Boundary terms in a cluster bound for the Hubbard model on the honeycomb bilayer at n = 1

Spin-½ electrons move on an infinite two-dimensional lattice with sites A, B, C and D in each cell. Each cell's bonds, with the far end's cell offset in brackets, are of two types:
  α: A–B, C–D, B–A(1,0), D–C(1,0), B–A(0,1), D–C(0,1), with t = 1
  β (between the layers): A–C, B–D, with t = 0.5
Each site has four bonds.

  H = −Σ_bonds t T_ij + Σ_sites (U/2) q_i²,

with T_ij = Σ_σ (c†_iσ c_jσ + h.c.) and q_i = n_i − 1. Here U = 8. There is n = 1 electron per site, and e is the ground-state energy per site.

Take the cluster A00 B00 C00 D00 A01 A10, with sites numbered 1 to 6 in that order. Sites are named by position, so B10 is site B of cell (1,0). Which equalities between the means of equivalent operators raise its lower bound on e most, starting from equal weights?

Bounds are rounded outwards (lower ones down, upper ones up). Gaps and percentages come from the printed numbers.

Averaging a ground state over the lattice's symmetries keeps its energy and gives equivalent terms equal means. All sites are equivalent. So if a cluster operator h has the same total coefficient, for each type of term, as one cell of H, then 4e = ⟨h⟩, which is at least the lowest level λ of h over all sectors of particle number and Sᶻ. Particle–hole symmetry makes a chemical potential unnecessary. A cluster's means refer to the lowest state of h, or to a mixture if there are several. The cluster has the bonds α 12 25 26 34, β 13 24. Equal weights give
  h = −1.5(T_12 + T_25 + T_26 + T_34) − 0.5(T_13 + T_24) + (8/3)(q_1² + q_2² + q_3² + q_4² + q_5² + q_6²),
and e ≥ −1.0104. The largest sector has 400 states. Some of the means that should agree are (uncertified)
  q_1² 0.114, q_2² 0.269, q_3² 0.171, q_4² 0.170, q_5² 0.117;
  T_12 0.911, T_25 0.960, T_34 1.477;
  T_13 0.148, T_24 0.115.

Upper bounds come from trial states. Uncorrelated sites, filled at random so as to minimize just the on-site terms, have energy 0. A Hartree–Fock state (local spins up to 0.45, hardly any net spin) gives e ≤ −0.3901. Separate strips holding 7/8 of the bonds, in matrix-product states of bond dimension 120, give e ≤ −0.3878. A gap is the distance from a lower bound to −0.3901, relative to the energy 0.3901 gained over the uncorrelated sites.

If operators F and G are equivalent in the lattice, a multiple of F − G may be added to h, and the best one forces ⟨F⟩ = ⟨G⟩. Below, operators are averaged over the permutations generated by (5 6). We write S_i for the spin at i, X_ij = Σ_σ (c†_iσ c_jσ + h.c.)(n_i,−σ − ½), Y_ij = Σ_σ (c†_iσ c_jσ + h.c.)(n_i,−σ − n_j,−σ)² and S_ij = ½ c†_i σ c_j + h.c. (σ being the Pauli matrices). For the five types of operator whose means disagree most, among simple ones on up to three orbitals, imposing just the most violated relation gives
  Y_34 − Y_12, with mean 0.695: e ≥ −0.9642;
  T_34 − T_12, with mean 0.566: e ≥ −0.9794;
  S_1·S_2 − S_3·S_4, with mean 0.345: e ≥ −0.9344;
  q_2² T_34 − q_4² T_12, with mean 0.243: e ≥ −0.9472;
  q_2² − q_1², with mean 0.155: e ≥ −0.9425.
Each step below makes such trials and keeps the best, reoptimizing all coefficients. An arrow is a translation, and ~ another symmetry.
step | F | G | their sites | ⟨F⟩, ⟨G⟩ before | both after | lower bound | its rise as a share of the starting gap
1 | S_1·S_2 | S_3·S_4 | A00 B00 ~ C00 D00 | −0.270, −0.615 | −0.440 | −0.9344 | 12%
2 | q_2² | q_5² | B00 ~ A01 | 0.234, 0.085 | 0.155 | −0.8123 | 20%
3 | Y_34 | Y_25 | C00 D00 ~ B00 A01 | 1.295, 0.597 | 0.751 | −0.7774 | 5.6%
4 | T_25 | T_12 | B00 A01 ~ A00 B00 | 0.963, 0.644 | 0.869 | −0.7563 | 3.4%
5 | q_5² | q_4² | A01 ~ D00 | 0.191, 0.061 | 0.165 | −0.7038 | 8.5%
6 | Y_13 | Y_24 | A00 C00 ~ B00 D00 | 0.477, 0.107 | 0.199 | −0.6884 | 2.5%
7 | S_2·S_5 | S_3·S_4 | B00 A01 ~ C00 D00 | −0.258, −0.337 | −0.288 | −0.6826 | 0.9%
8 | q_4² | q_3² | D00 ~ C00 | 0.164, 0.091 | 0.158 | −0.6691 | 2.2%
9 | X_41 | X_54 | D00 A00 ~ A01 D00 | 0.081, −0.029 | 0.028 | −0.6648 | 0.7%
10 | q_3² | q_1² | C00 ~ A00 | 0.157, 0.112 | 0.149 | −0.6560 | 1.4%
11 | S_3·S_45 | S_5·S_23 | C00 D00 A01 ~ A01 B00 C00 | 0.148, 0.054 | 0.068 | −0.6520 | 0.6%
12 | q_2² S_4·S_5 | q_3² S_1·S_4 | B00 D00 A01 ~ C00 A00 D00 | 0.014, −0.032 | 0.017 | −0.6486 | 0.5%
13 | S_1·S_23 | S_3·S_14 | A00 B00 C00 ~ C00 A00 D00 | −0.056, −0.122 | −0.063 | −0.6470 | 0.3%
14 | q_1² S_2·S_4 | q_2² S_1·S_3 | A00 B00 D00 ~ B00 A00 C00 | 0.015, −0.023 | −0.009 | −0.6438 | 0.5%
15 | q_5 T_14 | q_1 T_45 | A01 A00 D00 ~ A00 D00 A01 | 0.010, −0.032 | −0.014 | −0.6424 | 0.2%

At step 2 the largest mismatch, 0.668 between Y_34 and Y_25, would have gained 0.0330, against 0.1221 for the one kept. Steps 1, 3, 6, 7, 9, 11, 12, 13, 14 and 15 bring in operators that h did not contain. Rounded to three decimals, the final certificate adds to h
  0.032(S_1·S_2 − S_3·S_4) + 9.061(q_2² − q_5²) + 1.023(Y_34 − Y_25) + 0.491(T_25 − T_12) + 4.08(q_5² − q_4²) + 0.384(Y_13 − Y_24) + 0.236(S_2·S_5 − S_3·S_4) + 2.797(q_4² − q_3²) + 0.336(X_41 − X_54) + 1.678(q_3² − q_1²) + 0.273(S_3·S_45 − S_5·S_23) + 0.466(q_2² S_4·S_5 − q_3² S_1·S_4) + 0.255(S_1·S_23 − S_3·S_14) + 0.594(q_1² S_2·S_4 − q_2² S_1·S_3) + 0.259(q_5 T_14 − q_1 T_45).
With 0, 1, 2, … electrons the lowest levels are about 16.00, 3.64, −0.08, −1.98, −2.51, −2.569, −2.570, −2.569, −2.51, −1.98, −0.08, 3.64, 16.00. The proved minimum gives e ≥ −2.5697/4 ≥ −0.6425. A separate certificate, not shown, has less rounded coefficients, and its own minimum over all particle numbers gives −0.6424.

Optimizing the weights of H's terms imposes 7 relations and gives −0.6644. Whole families, with P_ij = c†_i↑ c†_i↓ c_j↓ c_j↑ + h.c. and R_kij = c†_k↑ c†_k↓ (c_i↓ c_j↑ + c_j↓ c_i↑) + h.c., add to that:
family | more relations | lower bound | share of that gap closed
+ S_k·S_ij | 10 | −0.6492 | 5.5%
+ q_k² S_i·S_j | 22 | −0.6508 | 5.0%
+ X_ij | 7 | −0.6512 | 4.8%
+ S_i·S_j | 6 | −0.6551 | 3.4%
+ R_kij | 10 | −0.6574 | 2.6%
+ Y_ij | 3 | −0.6583 | 2.2%
+ q_k T_ij | 10 | −0.6584 | 2.2%
+ q_k² T_ij | 12 | −0.6592 | 1.9%
+ P_ij | 6 | −0.6605 | 1.4%
+ q_i q_j | 6 | −0.6610 | 1.2%
+ q_i² q_j² | 6 | −0.6616 | 1.0%
+ the families on up to two orbitals together | 34 | −0.6423 | 8.1%
+ the families on up to three orbitals together | 98 | −0.6360 | 10%
The first eight families' largest mismatches at the optimized weights are S_3·S_14 0.036 against S_2·S_45 −0.169; q_1² S_2·S_4 0.017 against q_2² S_1·S_3 −0.039; X_41 0.116 against X_23 0.007; S_2·S_4 −0.093 against S_1·S_3 −0.296; R_423 0.074 against R_214 0.044; Y_34 0.741 against Y_25 0.574; q_2 T_14 −0.044 against q_4 T_23 −0.074; q_5² T_24 0.059 against q_4² T_13 0.004.
The last row took 12 s from a warm start, and the 15 chosen relations reach 98% of its gain over their starting point.

The gap 0.2459 of the best bound splits among the terms of H by the difference of their uncertified means:
term | coefficient per site | mean in the bound | in the best trial state | part of the gap
q_i² | 4 | 0.1435 | 0.0901 | −0.214
T_ij on α bonds | −1.5 | 0.7804 | 0.4654 | 0.473
T_ij on β bonds | −0.25 | 0.1575 | 0.2101 | −0.013

Result: −0.6360 ≤ e ≤ −0.3901, a gap of 63%. The lower bound comes from adding the families on up to three orbitals together, by a separate certificate that is not shown.